Three-index conditions on a few orbitals: SiBr₂, (14e, 10o)

The model geometry is C2v, with these bond lengths in Å: each Si–Br 2.26. Angle: Br1–Si–Br2 102°. H is the Coulomb Hamiltonian of 14 electrons in the 10 natural orbitals of a ¹A₁ CASSCF/cc-pVDZ solution, with 35 inner orbitals (14 a₁, 4 a₂, 5 b₁, 12 b₂) kept full. This finite model is defined by its integrals in double precision, and its lower bounds say nothing about the continuum.

Orbitals (C2v labels; main atomic weights):
1 (a₁): nonbonding; Br 4p 96%
2 (b₂): nonbonding; Br 4p 97%
3 (a₂): nonbonding π; Br 4p 99%
4 (b₁): π(Si–Br); Br 4p 86%, Si 3p 13%
5 (a₁): σ(Si–Br); Br 4p 64%, Si 3s 22%
6 (b₂): σ(Si–Br); Br 4p 78%, Si 3p 20%
7 (a₁): on Si; Si 3s 62%, Si 3p 30%
8 (b₁): π*(Si–Br); Si 3p 82%, Br 4p 12%
9 (a₁): σ*(Si–Br); Si 3p 47%, Br 4p 28%, non-valence 10%
10 (b₂): σ*(Si–Br); Si 3p 61%, Br 4p 23%, non-valence 12%

The determinant Φ with occupations |2222222000⟩ lies at −5433.7667 hartree. E is H's lowest singlet eigenvalue, in millihartree (mEh) from there, and −E will be called the correlation energy. On which orbitals must T1 and T2′ be imposed to mend the DQG lower bound?

Energy bounds are rounded outwards (lower ones down, upper ones up). The gaps and percentages that follow come from the printed numbers.

⟨H⟩ is linear in the one- and two-electron density matrices (the moments), so its minimum under conditions that every state obeys is a lower bound, here certified in interval arithmetic. The minimizing moments are called the optimum. With annihilators a, occupations n = a†a and their total N, ⟨B†B⟩ ≥ 0 for any linear combination B of monomials aa (D), a†a† (Q) or a†a (G). For aaa (T1) or a†aa (T2), the three-electron terms cancel in ⟨B†B + BB†⟩ ≥ 0. T2′ is ⟨B†B + CC†⟩ ≥ 0, where C is of type a†aa and B adds single annihilators to it. The moments are spin-invariant, and obey the sum rules ⟨X(N − 14)⟩ = ⟨XS_z⟩ = 0 for X = 1 or a†a.

Full CI (1,294 ¹A₁ functions) gives a state Ψ with the leading weights |2222222000⟩ 0.936, |2222220200⟩ 0.032, |2222112011⟩ 0.0049, |2222022020⟩ 0.0032, |2221212101⟩ 0.0024, |2222202002⟩ 0.0022 and occupations 1.998, 1.998, 1.995, 1.992, 1.982, 1.980, 1.924, 0.079, 0.027, 0.024. Ψ proves E ≤ −49.7918 and is numerically exact, so a lower bound's gap to that is its own slack. DQG gives E ≥ −55.10 in 0.5 s, a gap of 5.3082 mEh, or 11% of the correlation energy.

Restricted to k orbitals, T1 and T2′ are matrices with one row for each operator, or k(2k² − k + 1) spin-adapted rows. The DQG optimum, with (uncertified) occupations 1.997, 1.997, 1.993, 1.990, 1.978, 1.976, 1.914, 0.095, 0.031, 0.029, violates them by over 10⁻⁵ on 1 of the 45 pairs, 12 of the 120 triples and 64 of the 210 quadruples of orbitals. An eigenvalue is the least value of a condition's mean square over B with coefficients of norm 1. Each line below adds the conditions on one of the most violated sets to DQG, or on all sets of a size at once, as separate matrices.
orbitals | rows | lowest eigenvalue | E ≥ | DQG gap closed
{5,7} | 14 | −0.0025 | −54.93 | 3.2%
{5,7,10} | 48 | −0.0038 | −54.86 | 4.5%
{5,7,8} | 48 | −0.0032 | −54.58 | 9.8%
{5,6,7} | 48 | −0.0031 | −54.82 | 5.3%
{5,6,7,10} | 116 | −0.0050 | −54.65 | 8.5%
{5,7,8,10} | 116 | −0.0046 | −54.45 | 12%
{5,7,8,9} | 116 | −0.0040 | −54.33 | 15%
{5,7,9,10} | 116 | −0.0040 | −54.74 | 6.8%
all pairs | 630 | – | −54.93 | 3.2%
all triples | 5760 | – | −54.49 | 11%

Now grow the best of those quadruples, 5 [σ(Si–Br)], 7 [on Si], 8 [π*(Si–Br)] and 9 [σ*(Si–Br)], by adding each time the orbital that exposes the lowest eigenvalue. The DQG optimum violates T1 on the set. Take B₁ = a₇↓a₇↑a₅↑, B₂ = a₈↓a₈↑a₅↑ and B₃ = a₈↓a₈↑a₇↑ (braces are anticommutators).
rounded mean of | Ψ | DQG
{B₁†, B₁} = n₅↑n₇↑n₇↓ + (1−n₅↑)(1−n₇↑)(1−n₇↓) = 1 − n₅↑ − n₇↑ − n₇↓ + n₅↑n₇↑ + n₅↑n₇↓ + n₇↑n₇↓ | 0.9517 | 0.9501
{B₂†, B₂} = n₅↑n₈↑n₈↓ + (1−n₅↑)(1−n₈↑)(1−n₈↓) | 0.0407 | 0.0418
{B₃†, B₃} = n₇↑n₈↑n₈↓ + (1−n₇↑)(1−n₈↑)(1−n₈↓) | 0.0049 | 0.0021
{B₁†, B₂} = [n₅↑ + (1−n₅↑)]a†₇↑a†₇↓a₈↓a₈↑ = a†₇↑a†₇↓a₈↓a₈↑ | −0.1767 | −0.1868
{B₁†, B₃} = −[n₇↑ + (1−n₇↑)]a†₅↑a†₇↓a₈↓a₈↑ = −a†₅↑a†₇↓a₈↓a₈↑ | 0.0178 | 0.0075
{B₂†, B₃} = [n₈↑n₈↓ − (1−n₈↑)(1−n₈↓)]a†₅↑a₇↑ = −(1 − n₈↑ − n₈↓)a†₅↑a₇↑ | −0.0055 | −0.0058
For B = B₁ + 5B₂ + 7B₃, the last column gives ⟨B†B + BB†⟩ = 0.9501 + 25×0.0418 + 49×0.0021 − 10×0.1868 + 14×0.0075 − 70×0.0058 = −0.0710, against 0.3065 in Ψ.
The DQG optimum violates T2′ on the set. Take B₁ = a†₅↓a₈↑a₇↑ and B₂ = a†₅↓a₈↑a₅↑.
rounded mean of | Ψ | DQG
{B₁†, B₁} = (1−n₅↓)n₇↑n₈↑ + n₅↓(1−n₇↑)(1−n₈↑) = n₅↓ − n₅↓n₇↑ − n₅↓n₈↑ + n₇↑n₈↑ | 0.0048 | 0.0042
{B₂†, B₂} = n₅↑(1−n₅↓)n₈↑ + (1−n₅↑)n₅↓(1−n₈↑) | 0.0049 | 0.0016
{B₁†, B₂} = [(1−n₅↓)n₈↑ − n₅↓(1−n₈↑)]a†₇↑a₅↑ = −(n₅↓ − n₈↑)a†₇↑a₅↑ | −0.0024 | −0.0045
In the last column the cross term's size exceeds the Cauchy–Schwarz limit √(0.0042×0.0016) = 0.0026. For B = B₁ + B₂, ⟨B†B + BB†⟩ = 0.0042 + 0.0016 − 2×0.0045 = −0.0032, against 0.0049 in Ψ. With 116 rows on {5,7,8,9} (0.6 s), E ≥ −54.33: 15% of the DQG gap is closed.

Adding orbital 1, 2, 3, 4, 6 or 10 would expose an eigenvalue of −0.0011, −0.00053, −0.00047, −0.0020, −0.0031 or −0.0024, so 6 [σ(Si–Br)] is next. The previous optimum violates T1 on the enlarged set. Take B₁ = a₉↑a₇↑a₆↑ and B₂ = a₉↑a₆↑a₅↑.
rounded mean of | Ψ | optimum
{B₁†, B₁} = n₆↑n₇↑n₉↑ + (1−n₆↑)(1−n₇↑)(1−n₉↑) = 1 − n₆↑ − n₇↑ − n₉↑ + n₆↑n₇↑ + n₆↑n₉↑ + n₇↑n₉↑ | 0.0071 | 0.0078
{B₂†, B₂} = n₅↑n₆↑n₉↑ + (1−n₅↑)(1−n₆↑)(1−n₉↑) | 0.0029 | 0.0014
{B₁†, B₂} = −[n₆↑n₉↑ − (1−n₆↑)(1−n₉↑)]a†₇↑a₅↑ = (1 − n₆↑ − n₉↑)a†₇↑a₅↑ | −0.0026 | −0.0039
In the last column the cross term's size exceeds the Cauchy–Schwarz limit √(0.0078×0.0014) = 0.0033. For B = B₁ + 2B₂, ⟨B†B + BB†⟩ = 0.0078 + 4×0.0014 − 4×0.0039 = −0.0022, against 0.0083 in Ψ.
The previous optimum violates T2′ on the enlarged set. Take B₁ = a†₅↓a₈↑a₆↓, B₂ = a†₆↑a₈↑a₅↑ and B₃ = a†₆↑a₈↑a₇↑.
rounded mean of | Ψ | optimum
{B₁†, B₁} = (1−n₅↓)n₆↓n₈↑ + n₅↓(1−n₆↓)(1−n₈↑) = n₅↓ − n₅↓n₆↓ − n₅↓n₈↑ + n₆↓n₈↑ | 0.0099 | 0.0101
{B₂†, B₂} = n₅↑(1−n₆↑)n₈↑ + (1−n₅↑)n₆↑(1−n₈↑) | 0.0087 | 0.0093
{B₃†, B₃} = (1−n₆↑)n₇↑n₈↑ + n₆↑(1−n₇↑)(1−n₈↑) | 0.0052 | 0.0030
{B₁†, B₂} = [n₈↑ + (1−n₈↑)]a†₆↑a†₆↓a₅↓a₅↑ = a†₆↑a†₆↓a₅↓a₅↑ | 0.0035 | 0.0039
{B₁†, B₃} = −[n₈↑ + (1−n₈↑)]a†₆↑a†₆↓a₇↑a₅↓ = −a†₆↑a†₆↓a₇↑a₅↓ | −0.0004 | 0.0009
{B₂†, B₃} = [(1−n₆↑)n₈↑ − n₆↑(1−n₈↑)]a†₅↑a₇↑ = −(n₆↑ − n₈↑)a†₅↑a₇↑ | −0.0029 | −0.0056
For B = B₁ − 2B₂ − 3B₃, the last column gives ⟨B†B + BB†⟩ = 0.0101 + 4×0.0093 + 9×0.0030 − 4×0.0039 − 6×0.0009 − 12×0.0056 = −0.0139, against 0.0451 in Ψ. With 230 rows on {5,6,7,8,9} (0.5 s), E ≥ −54.11: 19% of the DQG gap is closed.

Adding orbital 1, 2, 3, 4 or 10 would expose an eigenvalue of −0.0011, −0.00065, −0.0015, −0.0022 or −0.0048, so 10 [σ*(Si–Br)] is next. The previous optimum violates T1 on the enlarged set. Take B₁ = a₁₀↑a₈↓a₈↑, B₂ = a₁₀↑a₇↓a₇↑ and B₃ = a₁₀↑a₆↓a₆↑.
rounded mean of | Ψ | optimum
{B₁†, B₁} = n₈↑n₈↓n₁₀↑ + (1−n₈↑)(1−n₈↓)(1−n₁₀↑) = 1 − n₈↑ − n₈↓ − n₁₀↑ + n₈↑n₈↓ + n₈↑n₁₀↑ + n₈↓n₁₀↑ | 0.9467 | 0.9434
{B₂†, B₂} = n₇↑n₇↓n₁₀↑ + (1−n₇↑)(1−n₇↓)(1−n₁₀↑) | 0.0416 | 0.0390
{B₃†, B₃} = n₆↑n₆↓n₁₀↑ + (1−n₆↑)(1−n₆↓)(1−n₁₀↑) | 0.0061 | 0.0030
{B₁†, B₂} = [n₁₀↑ + (1−n₁₀↑)]a†₈↑a†₈↓a₇↓a₇↑ = a†₈↑a†₈↓a₇↓a₇↑ | −0.1767 | −0.1841
{B₁†, B₃} = [n₁₀↑ + (1−n₁₀↑)]a†₈↑a†₈↓a₆↓a₆↑ = a†₈↑a†₈↓a₆↓a₆↑ | −0.0019 | 0.0043
{B₂†, B₃} = [n₁₀↑ + (1−n₁₀↑)]a†₇↑a†₇↓a₆↓a₆↑ = a†₇↑a†₇↓a₆↓a₆↑ | 0.0033 | 0.0031
For B = B₁ + 5B₂ − 5B₃, the last column gives ⟨B†B + BB†⟩ = 0.9434 + 25×0.0390 + 25×0.0030 − 10×0.1841 − 10×0.0043 − 50×0.0031 = −0.0456, against 0.2262 in Ψ.
The previous optimum violates T2′ on the enlarged set. Take B₁ = a†₁₀↓a₉↑a₆↑, B₂ = a†₁₀↓a₁₀↑a₅↑ and B₃ = a†₁₀↓a₁₀↑a₇↑.
rounded mean of | Ψ | optimum
{B₁†, B₁} = n₆↑n₉↑(1−n₁₀↓) + (1−n₆↑)(1−n₉↑)n₁₀↓ = n₁₀↓ + n₆↑n₉↑ − n₆↑n₁₀↓ − n₉↑n₁₀↓ | 0.0093 | 0.0094
{B₂†, B₂} = n₅↑n₁₀↑(1−n₁₀↓) + (1−n₅↑)(1−n₁₀↑)n₁₀↓ | 0.0066 | 0.0038
{B₃†, B₃} = n₇↑n₁₀↑(1−n₁₀↓) + (1−n₇↑)(1−n₁₀↑)n₁₀↓ | 0.0058 | 0.0035
{B₁†, B₂} = [(1−n₁₀↓) + n₁₀↓]a†₆↑a†₉↑a₁₀↑a₅↑ = a†₆↑a†₉↑a₁₀↑a₅↑ | −0.0056 | −0.0061
{B₁†, B₃} = [(1−n₁₀↓) + n₁₀↓]a†₆↑a†₉↑a₁₀↑a₇↑ = a†₆↑a†₉↑a₁₀↑a₇↑ | 0.0027 | 0.0034
{B₂†, B₃} = [n₁₀↑(1−n₁₀↓) − (1−n₁₀↑)n₁₀↓]a†₅↑a₇↑ = (n₁₀↑ − n₁₀↓)a†₅↑a₇↑ | 0.0003 | 0.0005
For B = B₁ + B₂ − B₃, the last column gives ⟨B†B + BB†⟩ = 0.0094 + 0.0038 + 0.0035 − 2×0.0061 − 2×0.0034 − 2×0.0005 = −0.0033, against 0.0045 in Ψ. With 402 rows on {5,6,7,8,9,10} (0.7 s), E ≥ −52.81: 43% of the DQG gap is closed.

Adding orbital 1, 2, 3 or 4 would expose an eigenvalue of −0.0016, −0.0016, −0.0015 or −0.0022, so 4 [π(Si–Br)] is next. With 644 rows on {4,5,6,7,8,9,10} (1.2 s), E ≥ −52.26: 54% of the DQG gap is closed.

Adding orbital 1, 2 or 3 would expose an eigenvalue of −0.0015, −0.0014 or −0.0015, so 3 [nonbonding π] is next. With 968 rows on {3,4,5,6,7,8,9,10} (2.2 s), E ≥ −51.685: 64% of the DQG gap is closed.

Adding orbital 1 or 2 would expose an eigenvalue of −0.0016 or −0.0018, so 2 [nonbonding] is next. With 1,386 rows on {2,3,4,5,6,7,8,9,10} (5.6 s), E ≥ −51.106: 75% of the DQG gap is closed.

Orbital 1 [nonbonding] comes last. With 1,910 rows on {1,2,3,4,5,6,7,8,9,10} (10 s), E ≥ −49.9284: 97% of the DQG gap is closed, and 0.1366 mEh (0.27% of the correlation energy) is left.

So 7 of the 10 orbitals, with 34% of the rows, bring 55% of what all 10 gain.